Weighted cluster bounds for the site-dependent Hubbard model on the simple cubic lattice at n = 7/6

Spin-½ electrons move on an infinite three-dimensional lattice with sites A and B in each cell. Each cell's bonds, with the far end's cell offset in brackets, are A–B, B–A(1,0,0), B–A(0,1,0), B–A(0,0,1), B–A(0,1,1), A–B(1,−1,−1). Each site has six bonds.

  H = −Σ_bonds t T_ij + Σ_sites U d_i,

with T_ij = Σ_σ (c†_iσ c_jσ + h.c.), n_i = n_i↑ + n_i↓ and d_i = n_i↑ n_i↓. Here t = 1; U = 0 on A; U = 2 on B. There are n = 7/6 electrons per site, or 7/3 per cell, and e is the ground-state energy per site. How well do clusters of 2 to 8 sites, and stars, bound e from below?

Bounds are rounded outwards (lower ones down, upper ones up), and levels are rounded down unless marked “about”. Unless stated otherwise, gaps and percentages come from the printed numbers.

Single bonds. Sharing each site's terms equally among its bonds writes H as a sum of two-site operators h.
  6 per cell (1 = A, 2 = B): h = −T_12 + (1/3) d_2. Its covalent and two ionic singlets form [[0, −√2, −√2], [−√2, 0, 0], [−√2, 0, 1/3]]. With N = 0 to 4 electrons the lowest levels are 0, −1, −1.9248, 1/6 − (1/6)√37 ≥ −0.8472 and 1/3.
A bond holds N = 7/3 on average, and the cheapest mixture has N = 2 and 3, with weights 2/3 and 1/3, so e ≥ 3 × [2/3 × (−1.9248) + 1/3 × (−0.8472)] = −4.6968.

Stars. Give each site its own terms, with μ = 1, and half of each of its bonds. Its neighbours then enter through a single orbital 2, with hopping ½√(Σt²).
  A: Σt² = 6 × 1², so h = −√1.5 T_12 − n_1, with lowest levels 0, −0.5 − 0.5√7 ≥ −1.8229, −1 − √7 ≥ −3.6458, −1.5 − 0.5√7 ≥ −2.8229 and −2 for N = 0 to 4.
  B: Σt² = 6 × 1², so h = −√1.5 T_12 + 2 d_1 − n_1, with lowest levels 0, −0.5 − 0.5√7 ≥ −1.8229, −3, −0.5 − 0.5√7 ≥ −1.8229 and 0 for N = 0 to 4.
So e ≥ [−3.6458 − 3.0000 + 1 × 7/3]/2 ≥ −2.1563.

Upper bounds come from trial states. Uncorrelated sites, filled at random so as to minimize just the on-site terms, have energy 0. A Hartree–Fock state with no appreciable local spins and about equal densities on equivalent sites gives e ≤ −1.6773. Separate rods holding 2/3 of the bonds, in matrix-product states of bond dimension 50, give e ≤ −1.2797. A gap is the distance from a lower bound to −1.6773, relative to the energy 1.6773 gained over the uncorrelated sites.

Anderson's clusters. Averaging a ground state over the lattice's symmetries keeps its energy and gives equivalent terms equal means. So if a cluster operator h has the same total coefficient, for each type of term, as one cell of H − μ Σ n_i, then 2e − (7/3)μ = ⟨h⟩, which is at least the lowest level λ of h over all sectors of particle number and Sᶻ. Each bound has its own best μ, and a cluster's means refer to a mixture of the lowest states of h with the right density. The table gives the lower bound on e when each total is shared equally, and when the shares are optimized. Sites are named by position, so B100 is site B of cell (1,0,0).
row | sites | shape | bonds | largest sector | equal weights | optimized | gap | seconds
(a) | A000 B000 A001 | path | 2 | 9 | −4.0261 | −4.0261 | 140% | <0.1
(b) | A011 B011 B100 A111 | 4-ring | 4 | 36 | −2.8688 | −2.8688 | 71% | <0.1
(c) | A000 B000 A001 A100 | star | 3 | 36 | −3.2542 | −3.2542 | 94% | <0.1
(d) | A011 B011 A012 B100 A111 | 4-ring, one dangling site | 5 | 100 | −3.1192 | −2.8637 | 71% | 0.1
(e) | A000 B000 A001 A010 A011 | star | 4 | 100 | −2.7955 | −2.7955 | 67% | <0.1
(f) | A011 B011 A012 B100 B101 A111 | two 4-rings | 7 | 400 | −2.8385 | −2.7263 | 63% | 0.3
(g) | A000 B000 A001 A010 A011 A100 | star | 5 | 400 | −2.4833 | −2.4833 | 48% | 0.1
(h) | A011 B011 A012 B100 A101 B101 A111 | three 4-rings | 9 | 1225 | −2.7446 | −2.6738 | 59% | 0.6
(i) | A011 A100 B100 A101 A110 A111 A200 | star | 6 | 1225 | −2.2535 | −2.2535 | 34% | 0.5
(j) | B010 A011 B011 A021 B100 A110 B110 A111 | six 4-rings | 12 | 4900 | −2.3994 | −2.3994 | 43% | 1
(k) | A011 B011 A100 B100 A101 A110 A111 A200 | 4-ring, four dangling sites | 8 | 4900 | −2.5769 | −2.2535 | 34% | 4
With equal weights (d), (f), (h), (j) and (k) each lose to some smaller cluster. At equal size, optimized (e) beats (d), (g) beats (f), (i) beats (h) and (k) beats (j) despite having fewer bonds. No row reaches the star bound.

Number the sites as listed, from 1. Row (d) has bonds 12 14 23 25 45. Its optimized weights, at μ = 0.68, round to
  h = −3.01(T_12 + T_25)/2 − 2.88(T_14 + T_45)/2 − 0.11 T_23 + 1.12 d_2 + 0.88 d_4 − 0.58(n_1 + n_5)/2 − 0.1 n_3 − 0.36 n_2 − 0.32 n_4.
With 0, 1, 2, … electrons the lowest levels are about 0.00, −3.26, −6.41, −6.70, −6.99, −7.17, −7.314, −7.313, −6.92, −3.89, −0.72. The proved minimum gives e ≥ [−7.3144 + 0.68 × 7/3]/2 ≥ −2.8639. A separate certificate, not shown, has less rounded coefficients, and its own minimum over all particle numbers gives −2.8637.

Row (f) has bonds 12 14 23 26 35 46 56. Its optimized weights, at μ = 1.88, round to
  h = −1.67(T_12 + T_23)/2 − 0.88(T_14 + T_35)/2 − 1.41 T_26 − 2.04(T_46 + T_56)/2 + 1.18 d_2 + 0.82(d_4 + d_5)/2 − 0.94(n_1 + n_3)/2 − 0.94 n_6 − 0.74 n_2 − 1.14(n_4 + n_5)/2.
The levels are about 0.00, −3.09, −6.08, −7.09, −8.05, −8.97, −9.840, −9.839, −9.839, −9.71, −9.56, −7.64, −5.52. The proved minimum gives e ≥ [−9.8402 + 1.88 × 7/3]/2 ≥ −2.7268. A separate certificate with less rounded coefficients gives −2.7263.

Row (k) has bonds 12 14 27 34 45 46 47 48. In its certificate, at μ = 0, h is the sum over rows of the coefficient times the average of the operators.
operators | equal share | mean at equal shares (uncertified) | optimized coefficient, rounded
T_ij, total −6:
  T_12, T_27 | 1/4 | 1.27 | 0
  T_14, T_47 | 1/4 | 0.55 | −2
  T_34, T_45, T_46, T_48 | 1/2 | 0.91 | −4
d_i on B, total 2:
  d_2 | 1/2 | 0.13 | 0
  d_4 | 1/2 | 0.17 | 2
The levels are about 0.00, −2.45, −4.507, −4.507, −4.507, −4.507, −4.507, −4.507, −4.507, −4.507, −4.507, −4.507, −4.507, −4.507, −4.507, −1.65, 2.00. The proved minimum gives e ≥ −4.5069/2 ≥ −2.2535. Equal weights let ⟨T_12⟩ exceed ⟨T_14⟩ by 0.72, and the optimum brings both to about 0.80. Site 2 ends up unused.

Reweighting (k) gains 0.3234, or 36% of its gap at equal weights. By the unrounded bounds of separate runs, reweighting only T_ij gives 73% of that gain, only d_i gives 1% and only n_i gives 1%. Reweighting all but T_ij gives 1%, all but d_i gives 78% and all but n_i gives over 99%.

The gap 0.5762 of (k) splits among the terms of H by the difference of their uncertified means:
term | coefficient per site | mean in the bound | in the best trial state | part of the gap
T_ij | −3 | 0.80155 | 0.63436 | 0.502
d_i on B | 1 | 0.15122 | 0.22571 | 0.074

Result: −2.1563 ≤ e ≤ −1.6773, a gap of 29%. The lower bound comes from the stars, as worked above.